Lowest level of a polyomino of 17 squares with free, repulsive and attractive walls

· · A B · ·
· · C D E ·
· · F G H I
J K L M N ·
· O · P Q ·

In the union of these 17 unit squares, a particle has the energy ∫|∇ψ|² + ∮αψ², so that ∂ψ/∂n + αψ = 0 on the boundary. Here α = −1 along the bottom of J, the top of JK and the bottom of L; α = 0.5 along the right of O, the right of NQ and the right of E; and α = 0 (free, or Neumann) on every other wall. Bound the lowest eigenvalue λ, in the continuum, and decide its sign. Where is the coarse lower bound's slack?

Bounds are rounded outwards (lower ones down, upper ones up). Gaps come from the printed numbers.

A constant ψ gives λ ≤ (0.5×4 − 1×4)/17 = −2/17. Along a straight run of squares, the energy per unit probability is at least the lowest level of an interval with the same length and end coefficients.

direction | runs | length | α at the ends | level ≥
along x | AB | 2 | 0, 0 | 0
along x | CDE | 3 | 0, 0.5 | 0.108
along x | FGHI | 4 | 0, 0 | 0
along x | JKLMN | 5 | 0, 0.5 | 0.052
along x | O | 1 | 0, 0.5 | 0.426
along x | PQ | 2 | 0, 0.5 | 0.185
along y | ACFL | 4 | −1, 0 | −1.002
along y | BDGMP | 5 | 0, 0 | 0
along y | EHNQ | 4 | 0, 0 | 0
along y | I | 1 | 0, 0 | 0
along y | J | 1 | −1, −1 | −2.383
along y | KO | 2 | −1, 0 | −1.067

No square's two runs are cheaper than J's, so slicing gives λ ≥ −2.331.

From above, try a piecewise bilinear ψ with these corner values:

 ·  ·  0  0  0  ·  ·
 ·  ·  0  0  0  0  ·
 ·  ·  1  1  0  0  0
20 17  4  1  0  0  0
20  9  4  1  0  0  ·
 ·  3  3  0  0  0  ·

Summed over A to Q, ∫|∇ψ|² = (0 + 0 + 6 + 4 + 0 + 36 + 6 + 0 + 0 + 454 + 646 + 54 + 6 + 0 + 136 + 4 + 0)/6 = 676/3 and ∫ψ² = (0 + 0 + 12 + 4 + 0 + 126 + 12 + 0 + 0 + 10012 + 2908 + 252 + 12 + 0 + 874 + 4 + 0)/36 = 3554/9. The integral of ψ² is 2084/3 where α = −1 and 37/3 where α = 0.5. So λ ≤ −8337/7108 ≤ −1.172.

Hersch's method gives each shared edge its own number p, and adds p∫ψ² over that edge to the energy on one side and −p∫ψ² on the other, which changes nothing in total. Each square then separates into intervals with these Robin coefficients at their ends (α at walls), and λ is at least the lowest square's level. The table gives each interval's two coefficients and its ground state, with rounded constants and coordinates measured within the square, and adds up the exact levels, each rounded down.

square | x ends: ground state | y ends: ground state | level ≥
A | (0, 0.2): cos(0.433x) | (−1.2, 0): cosh(1.37(1−y)) | 0.187 − 1.869 = −1.682
B | (−0.2, 0): cosh(0.463(1−x)) | (−1, 0): cosh(1.20(1−y)) | −0.215 − 1.440 = −1.655
C | (0, 0.5): cos(0.653x) | (−1.4, 1.2): cosh(1.41(1−y) + 1.3) | 0.426 − 1.999 = −1.573
D | (−0.5, 0.7): sinh(0.375(1−x) + 0.60) | (−1.2, 1): cosh(1.22(1−y) + 1.2) | −0.141 − 1.491 = −1.632
E | (−0.7, 0.5): cosh(0.767(1−x) + 0.78) | (−0.8, 0): cosh(1.03(1−y)) | −0.588 − 1.066 = −1.654
F | (0, 0.9): cos(0.827x) | (−1.5, 1.4): cosh(1.51(1−y) + 1.7) | 0.684 − 2.267 = −1.583
G | (−0.9, 1.4): sinh(0.809(1−x) + 0.66) | (−1, 1.2): sinh(0.970(1−y) + 1.1) | −0.656 − 0.941 = −1.597
H | (−1.4, 1.1): cosh(1.42(1−x) + 1.0) | (−0.2, 0.8): cos(0.604y + 0.32) | −2.020 + 0.365 = −1.655
I | (−1.1, 0): cosh(1.28(1−x)) | (0, 0): 1 | −1.647
J | (0, 0.9): cos(0.827x) | (−1, −1): cosh(1.54y − 0.77) | 0.684 − 2.383 = −1.699
K | (−0.9, 1): sinh(0.881(1−x) + 1.4) | (1.3, −1): sinh(0.956y + 0.94) | −0.776 − 0.914 = −1.690
L | (−1, 1.9): sinh(0.882(1−x) + 0.50) | (−1, 1.5): sinh(0.929(1−y) + 0.72) | −0.778 − 0.864 = −1.642
M | (−1.9, 1.3): cosh(1.92(1−x) + 0.83) | (1.4, 1): cos(1.40y − 0.78) | −3.671 + 1.969 = −1.702
N | (−1.3, 0.5): cosh(1.38(1−x) + 0.38) | (0.1, 0.2): cos(0.539y − 0.18) | −1.903 + 0.290 = −1.613
O | (0, 0.5): cos(0.653x) | (0, −1.3): cosh(1.45y) | 0.426 − 2.106 = −1.680
P | (0, 1.1): cos(0.890x) | (0, −1.4): cosh(1.54y) | 0.792 − 2.360 = −1.568
Q | (−1.1, 0.5): cosh(1.19(1−x) + 0.45) | (0, −0.1): cosh(0.322y) | −1.409 − 0.104 = −1.513

Hence λ ≥ −1.702, set by M. Subdividing tightens this. Each row below uses the optimal p on its grid for the lower bound, and Rayleigh–Ritz with piecewise biquadratic functions for the upper one. The best trial state's kinetic energy is 0.937. Graded parts grow as 1:3:5:… from both ends.

parts per side | numbers p | functions | lower | upper | gap/kinetic energy | time
1 | 22 | 93 | −1.694 | −1.550 | 15% | 7 ms
2 equal | 112 | 321 | −1.621 | −1.567 | 5.8% | 10 ms
4 graded | 496 | 1185 | −1.591 | −1.575 | 1.7% | 40 ms
8 graded | 2080 | 4545 | −1.5811 | −1.5772 | 0.42% | 0.2 s
16 graded | 8512 | 17793 | −1.57845 | −1.57746 | 0.11% | 1.1 s

The attraction pulls λ below zero, which the constant trial state is the first to prove.

With undivided squares, the best p makes all 17 levels equal, and their Lagrange multipliers act as probabilities. On the best trial state the 17 inequalities have a total slack of −1.57746 − (−1.694) ≈ 0.12. The shares, uncertified, are:

square | multiplier | trial probability | slack
J | 75.4% | 77.3% | 34.8%
K | 19.5% | 17.2% | 38.7%
O | 2.1% | 3.3% | 10.8%
L | 2.6% | 1.7% | 12.7%
F | 0.2% | 0.3% | 2.5%
the other twelve together | 0.2% | 0.2% | 0.5%